Is there a gap in a qutrit chain with the moves 02 ↔ 10, 11 ↔ 22 and 12 ↔ 21?

Each site of an infinite chain has the states |0⟩, |1⟩, |2⟩, and H = Σhᵢ, where hᵢ acts on 2 consecutive sites as P₁ + P₂ + P₃ + P₄, with orthogonal projectors on
P₁: 3|02⟩ − 2|10⟩
P₂: |11⟩ − |22⟩
P₃: 3|12⟩ − 2|21⟩
P₄: |01⟩
Bound Δ, the infimum of the positive spectrum over all finite defects and domain walls between zero-energy states.

All bounds are rounded outwards (lower ones down, upper ones up). The percentage width comes from the printed bounds, as does the percentage after “at least”, which is rounded down.

The moves conserve the count N(1) + N(2). Up to period 3, the repeating pattern on which no term acts is 0.

Upper bounds. H maps a finite defect in such patterns only to other shapes and positions of it, and any positive level among these is at least Δ (z is the Bloch phase per step, tried at ±1). A search of hundreds of defects for low levels gave these examples:
- …000 201 000…, …000 1001 000…, …000 2002 000… and …000 10002 000… form a closed class, which stays in place. On it 13H = [[26,−6,−6,0], [−6,34,0,−6], [−6,0,18,−6], [0,−6,−6,26]]. Here the lowest level is (26 − 4√13)/13 ≤ 0.8906.
- …000 11 000…, …000 22 000… and …000 102 000… form a closed class, which travels in steps of 1. On it 26H = [[47,−13,−12], [−13,31,−12z], [−12,−12z⁻¹,52]]. At z = 1 the lowest level is (39 − √521)/26 ≤ 0.6221.
- …000 1 000… and …000 2 000… form a closed class, which stays in place. On it 13H = [[17,−6], [−6,9]]. Here the lowest level is (13 − 2√13)/13 ≤ 0.4453.

On 3 sites, h₁+h₂ splits the strings on which it acts into connected classes:
001 (and 1 more with this spectrum): 1
002 010: [[9,−6], [−6,17]]/13, characteristic polynomial 13x² − 26x + 9, eigenvalues (13 − 2√13)/13, (13 + 2√13)/13
011 022 102 110 220: [[39,−13,0,0,0], [−13,31,−12,0,0], [0,−12,26,−12,0], [0,0,−12,21,−13], [0,0,0,−13,13]]/26, characteristic polynomial (x − 1)(169x⁴ − 676x³ + 809x² − 266x + 4), eigenvalues 0.0158, 0.506, 1, 1.49, …
012 021 101: [[22,−6,0], [−6,13,−6], [0,−6,17]]/13, eigenvalues 7/13, 19/13, 2
020 100: [[9,−6], [−6,4]]/13, eigenvalues 0, 1
111 122 212 221 (and 1 more with this spectrum): [[26,−13,0,−13], [−13,31,−12,0], [0,−12,26,−12], [−13,0,−12,21]]/26, characteristic polynomial (x − 1)²(676x² − 1352x + 25), eigenvalues (26 − √651)/26, 1 (×2), (26 + √651)/26
120 202 210: [[9,0,−6], [0,9,−6], [−6,−6,8]]/13, eigenvalues 0, 9/13, 17/13

Lower bounds. Let εₘ be the least nonzero level of m consecutive terms with open ends. Terms more than 1 apart commute, so their products are ≥ 0, and ‖h‖ ≤ 1. Squaring the block and adding its translates, as Knabe did, then gives Δ ≥ (mεₘ − 1)/(m − 1), which no length below makes positive. More flexibly, a semidefinite program makes Σᵢⱼhᵢhⱼ/(m − |i − j|) − γΣhᵢ/m + Y⊗1 − 1⊗Y ≥ 0 on the block, where Y acts on the excited states of m − 1 terms, within each class of strings that they connect. Over all translates Y cancels and only distant products are missing, so H² ≥ γH and Δ ≥ γ.
m | largest matrix | εₘ ≥ | in the class of | unknowns in Y | γ | seconds
2 | 5 | 0.0157 | 011 | 4 | fails (≈ −0.96) | 0.02
3 | 12 | 0.0163 | 0011 | 50 | 0.0769 | 0.09
4 | 28 | 0.0163 | 00011 | 307 | 0.122 | 0.2
5 | 64 | 0.0163 | 000011 | 1895 | 0.160 | 3
6 | 144 | 0.0163 | 0000011 | – | not run | 0.1

What mattered at m = 5. Each version of that inequality is limited by a worst block state (uncertified), whose products at distance 0, 1, … add up to about the best γ, in units of its energy. With Y = 0 it has 47, 52, 1, ≈0, ≈0% of its energy on successive terms, whereas Y forces equal shares.
version | % of its energy in the leading parts of h | products by distance | γ
Y = 0 | P₂: 44, P₁: 40, P₄: 16 | 1.000, −1.260, 0.043, ≈0, ≈0 | none
no products beyond distance 1 | P₃: 99, P₂: 1 | 1.0000, −0.9353 | 0.0646
full | P₃: 99, P₂: 1 | 1.000, −0.931, 0.026, 0.042, 0.024 | 0.160

So 0.160 ≤ Δ ≤ 0.4453, a width of 64% of the upper bound. The level ε₆ ≤ 0.0164, with 46, 52, 2, ≈0, ≈0, ≈0% of its energy on successive terms, lies at least 89% below Δ: the ends put it inside the bulk gap.